The transverse-field Ising model on a polyhedron of 10 triangles and 1 quadrilateral, at Γ = 2

With Pauli matrices on 8 sites, H = C − Γ Σ Xᵢ and C = Σ J ZᵢZⱼ over 17 bonds:
J = 1 on the path 1–2–…–8, 1–5, 1–7, 2–4, 2–5, 2–7, 3–8, 4–8, 5–7, 5–8, 6–8
Bound the lowest energy E₀.

Bounds are rounded outwards (lower ones down, upper ones up), and the values g(b) are rounded down before they are summed. Errors come from the printed bounds.

C is least, −7, in 6 configurations, such as {3,5,7} down, which frustrates 1–2, 2–4, 4–8, 5–7, 6–8. So −7 − 8×2 = −23 ≤ E₀ ≤ −16, the energy with every X = 1. Give each site half of its bonds' energy, of size at most ½Σ|J|. Xᵢ anticommutes with that, so E₀ ≥ −3×√(2² + 1.5²) − √(2² + 2²) − 3×√(2² + 2.5²) − √(2² + 3²) ≥ −23.539. That ignores frustration. Sharing out only 0.4C, and bounding the rest by C's minimum, E₀ ≥ −0.6×7 − 3×√(2² + 0.6²) − √(2² + 0.8²) − 3×√(2² + 1²) − √(2² + 1.2²) ≥ −21.659.

No off-diagonal element is positive, so E₀ ≥ min Hψ/ψ over configurations, for any ψ > 0 (Barta). Take ψ = r^(C/2) with r = 0.831. If flipping site i raises C by 2bᵢ, then Hψ/ψ = Σ g(bᵢ) with g(b) = −b/2 − 2×0.831ᵇ, which is at least −3.659 at b = 6, −3.293 at 5, −2.954 at 4, −2.648 at 3, −2.382 at 2, −2.162 at 1, −2 at 0, −1.907 at −1, −1.897 at −2, −1.986 at −3, −2.194 at −4, −2.547 at −5, −3.074 at −6. The worst configuration at each value of C:
C | configurations | down spins of the worst | Hψ/ψ
−7 | 6 | {3,5,7} | g(4) + 2g(3) + 4g(1) + g(0) ≥ −18.898
−5 | 30 | {1,3,4,5,7} | g(5) + g(3) + 3g(1) + 2g(0) + g(−1) ≥ −18.334
−3 | 56 | {1,3…7} | 2g(5) + g(1) + g(0) + 3g(−1) + g(−2) ≥ −18.366
−1 | 56 | {3,5} | g(6) + g(3) + g(0) + 4g(−1) + g(−3) ≥ −17.921
1 | 38 | {3,7} | g(5) + g(3) + 4g(−1) + g(−2) + g(−4) ≥ −17.66
3 | 28 | {1,4} | g(4) + g(3) + 2g(−1) + g(−2) + 3g(−3) ≥ −17.271
5 | 24 | {5} | g(6) + 2g(−1) + g(−2) + 4g(−3) ≥ −17.314
7 | 8 | {2} | g(5) + 2g(−1) + g(−2) + 2g(−3) + g(−4) + g(−5) ≥ −17.717
9 | 2 | {4} | g(4) + g(−1) + 4g(−3) + g(−4) + g(−5) ≥ −17.546
11 | 6 | {3} | g(3) + g(−2) + 4g(−3) + g(−5) + g(−6) ≥ −18.11
17 | 2 | {} | 3g(−3) + g(−4) + 3g(−5) + g(−6) ≥ −18.867
So Barta's bound is E₀ ≥ −18.898.

The eigenvector certifies −17.51950 ≤ E₀ ≤ −17.51949. It has mean X ≈ 0.93, and weight ≈ 0.10 on the 6 minima of C. Optimized Barta and Rayleigh bounds, with sizes counted after symmetry, and errors from that upper end relative to the 1.51949 that it gains below −16:
  log ψ ∝ C (1 parameter): −18.894 (90%) and −17.481 (2.5%)
  a weight per bond (10 parameters): −18.384 (57%) and −17.493 (1.7%)
  + ZᵢZⱼ at distance 2 (18 parameters): −17.684 (11%) and −17.51871 (0.051%)
  + any function of each bᵢ (32 parameters): −17.557 (2.5%) and −17.51941 (<0.01%)
Minimizing ⟨H⟩ subject only to ⟨O†O⟩ ≥ 0 needs no enumeration. It gives −17.607 (5.8%; 60 moments) with O spanned by 1 and single Paulis, −17.607 (5.8%; 147 moments) with bond ZZ too and −17.52045 (0.063%; 917 moments, 0.8 s) with all bond strings.

The two simple lower bounds at other fields, each retuned, with wC shared out among the sites and the rest bounded by C's minimum:
Γ | w | anticommutation ≥ | r | Barta ≥ | E₀ ≤
0.25 | 0.05 | −8.84 | 0.58 | −7.96 | −7.39
1 | 0.2 | −14.33 | 0.747 | −12.14 | −10.56
3 | 0.6 | −28.99 | 0.873 | −26.22 | −25.10
10 | 1 | −81.90 | 0.9541 | −80.83 | −80.38